Is the ground state in a magnetic field rotationally symmetric?

(a) A particle in the plane has H = −∇² − BL + B²r²/4 + v, with L its angular momentum, B = 1 and v = r⁶/4 − 2r². Let E(m) be its lowest energy with L = m. Without a field the ground state has m = 0. Prove or refute that it still has.
(b) As in (a), with v = 2r⁶ − 2r².

Bounds are rounded outwards (lower ones down, upper ones up). Differences and percentages come from the rounded numbers as printed.

(a) For ψ = rᵐe^(imθ)f(r) with m ≥ 0, f is a radial function in 2m + 2 dimensions with V = v + B²r²/4 − mB, and E(−m) = E(m) + 2mB.

For m = 0, V = r⁶/4 − 7r²/4. Take ψ = (1 + 2r²)φ with φ = e^(−r²), so that ψ′/φ = 2r − 4r³. Averaging over the normalized φ², ⟨rⁿ⁺²⟩/⟨rⁿ⟩ = (n + 2)/4, so ⟨r²⟩ = 1/2, ⟨r⁴⟩ = 1/2, ⟨r⁶⟩ = 3/4, ⟨r⁸⟩ = 3/2 and ⟨r¹⁰⟩ = 15/4. Then
  norm = ⟨4r⁴ + 4r² + 1⟩ = 2 + 2 + 1 = 5
  kinetic = ⟨16r⁶ − 16r⁴ + 4r²⟩ = 12 − 8 + 2 = 6
  potential = ⟨r¹⁰ + r⁸ − 27r⁶/4 − 7r⁴ − 7r²/4⟩ = 15/4 + 3/2 − 81/16 − 7/2 − 7/8 = −67/16
and E(0) ≤ (6 − 67/16)/5 = 29/80 < 0.37.

For m = 1, V = r⁶/4 − 7r²/4 − 1. For real W(r), integrating ‖f′ + Wf‖² by parts gives H = A†A + U, with A = d/dr + W and U = V + div W − W², where div W = W′ + 3W/r (it is enough to treat f that vanish near r = 0). As A†A ≥ 0, E(1) ≥ inf U, and a number lies under U if the difference can be written with no negative term. With W = br³ + ar, U = (1/4 − b²)r⁶ − 2abr⁴ + (−a² + 6b − 7/4)r² + 4a − 1, and inf U is largest near a = 0.484 and b = 0.402. For W = 2r³/5 + r/2,
  div W = 12r²/5 + 2 and W² = 4r⁶/25 + 2r⁴/5 + r²/4
  U = 9r⁶/100 − 2r⁴/5 + 2r²/5 + 1
  U − 7/8 = 9r⁶/100 − 2r⁴/5 + 2r²/5 + 1/8 = (r² − 7/3)²(9r²/100 + 1/50) + r²/300 + 29/1800 ≥ 0
so E(1) ≥ 7/8 > 0.87.

With the same W, each further unit of m adds 2W/r − B = 4r²/5 to U. So the bound holds for every m ≥ 1, and the claim is true here.

Uncertified, the levels for m = 0 to 2 are 0.275, 1.054 and 2.622. The proved E(1) − E(0) ≥ 0.87 − 0.37 = 0.5 is 64% of the numerical difference.

(b) For m = 0, V = 2r⁶ − 7r²/4. The state ψ = e^(−ar²/2) has ⟨rⁿ⁺²⟩/⟨rⁿ⟩ = (n + 2)/(2a), and kinetic energy a. So ⟨H⟩ = a + 12/a³ − 7/(4a), which has a minimum near a = 2.28, and a = 2 gives E(0) ≤ 2 + 3/2 − 7/8 = 21/8 < 2.63.

For m = 1, V = 2r⁶ − 7r²/4 − 1. With W = ar, U = 2r⁶ − (a² + 7/4)r² + 4a − 1, and inf U is largest near a = 2.03. For W = 2r,
  div W = 8 and W² = 4r²
  U = 2r⁶ − 23r²/4 + 7
  U − 25/8 = 2r⁶ − 23r²/4 + 31/8 = (r² − 1)²(2r² + 31/8) + r⁴/8 ≥ 0
so E(1) ≥ 25/8 > 3.12.

With the same W, each further unit of m adds 2W/r − B = 3 to U. So the bound holds for every m ≥ 1, and the claim is true here.

Uncertified, the levels for m = 0 to 2 are 2.271, 5.157 and 9.152. The proved E(1) − E(0) ≥ 3.12 − 2.63 = 0.49 is 17% of the numerical difference.